Proving the ground-state spin of a seven-site cluster with 16 bonds as a hopping varies

The seven sites have one orbital each, and the 16 bonds are 1–2–3–4–5–6, 1–3, 1–4, 1–5, 1–6, 2–4, 2–5, 2–6, 3–5, 3–6, 3–7 and 4–6. The Hamiltonian is H = −Σ tᵢⱼhᵢⱼ + U Σ nᵢ↑nᵢ↓, where hᵢⱼ = Σσ (c†ᵢσ cⱼσ + h.c.) hops along a bond. The hopping tᵢⱼ is 2 on 1–2, 1–4, 1–5, 1–6, 2–4, 2–5, 2–6, 4–5, 4–6 and 5–6, and 1 on the other bonds, with U = 6.

Let H(λ) be this Hamiltonian with the hopping on 1–3, 2–3, 3–4, 3–5 and 3–6 multiplied by λ. E(S) is the finite model's lowest energy with six electrons and total spin S. Which spin is lowest at each point of 1.6 ≤ λ ≤ 2.4?

Lower bounds are rounded down, intervals where the spin is proved are rounded inwards, and those that contain a crossing outwards. Percentages come from the printed intervals.

Values on a grid prove nothing in between, but each E is a minimum of functions linear in λ, and so is concave. It therefore lies above the chord through any two lower bounds, between their points, and below the straight line ⟨H(λ)⟩ of any one trial state, whose slope is that state's hopping energy on the scaled bonds per unit λ. The lower bounds below come from verified Cholesky factorizations (the numbers of multiplets are 490 for S = 0 and 588 for S = 1; 1.0 s in all), and the lines from the lowest state at each point, rounded upwards.

λ | E(0) ≥ | line above E(0) | E(1) ≥ | line above E(1) | other spins ≥
1.6 | −11.0069 | −9.0169 − 1.2436λ | −10.8076 | −8.7122 − 1.3095λ | −10.1427
2 | −11.5599 | −8.5171 − 1.5213λ | −11.3987 | −8.0892 − 1.6546λ | −10.9012
2.2 | −11.8782 | −8.2224 − 1.6616λ | −11.8409 | −4.2793 − 3.437λ | −11.5886
2.23 | −11.9285 | −4.2131 − 3.4597λ | −11.9443 | −4.2396 − 3.4549λ | −11.6938
2.25 | −11.9978 | −4.187 − 3.4714λ | −12.0135 | −4.2135 − 3.4666λ | −11.7641
2.3 | −12.1721 | −4.1226 − 3.4997λ | −12.1876 | −4.1492 − 3.4949λ | −11.9410
2.4 | −12.5248 | −3.9981 − 3.5527λ | −12.5397 | −4.0248 − 3.5478λ | −12.2984

The lines above E(0) from λ = 1.6 and 2 meet at λ ≈ 1.79978, at a height of −11.2551. The nearest rival chord, under E(1), is at −11.1028 there and clears both ends too, so S = 0 on that whole interval. Between λ = 2.2 and 2.23, the chord under E(1) minus the line −8.2224 − 1.6616λ above E(0) goes from 0.03702 to −0.016532, which gives S = 0 from 2.2 up to 2.2207. Between λ = 2.23 and 2.2, the chord under E(0) minus the line −4.2396 − 3.4549λ above E(1) goes from 0.015527 to −0.03782, which gives S = 1 from 2.23 down to 2.2213. The points were chosen one at a time, each near the middle of a long stretch that was still open. Using every interval's chords and the lines from its two ends, they decide this much:

point added | proved | share of the range left open
1.6 and 2.4 | S = 0 on (1.6, 1.816); S = 1 on (2.392, 2.4) | 72%
2 | S = 0 on (1.6, 2.12); S = 1 on (2.388, 2.4) | 34%
2.2 | S = 0 on (1.6, 2.22); S = 1 on (2.354, 2.4) | 17%
2.3 | S = 0 on (1.6, 2.22); S = 1 on (2.273, 2.4) | 6.6%
2.25 | S = 0 on (1.6, 2.22); S = 1 on (2.236, 2.4) | 2.0%
2.23 | S = 0 on (1.6, 2.2207); S = 1 on (2.2213, 2.4) | 0.075%

The singlet and the triplet cross somewhere in 2.2207 ≤ λ ≤ 2.2213.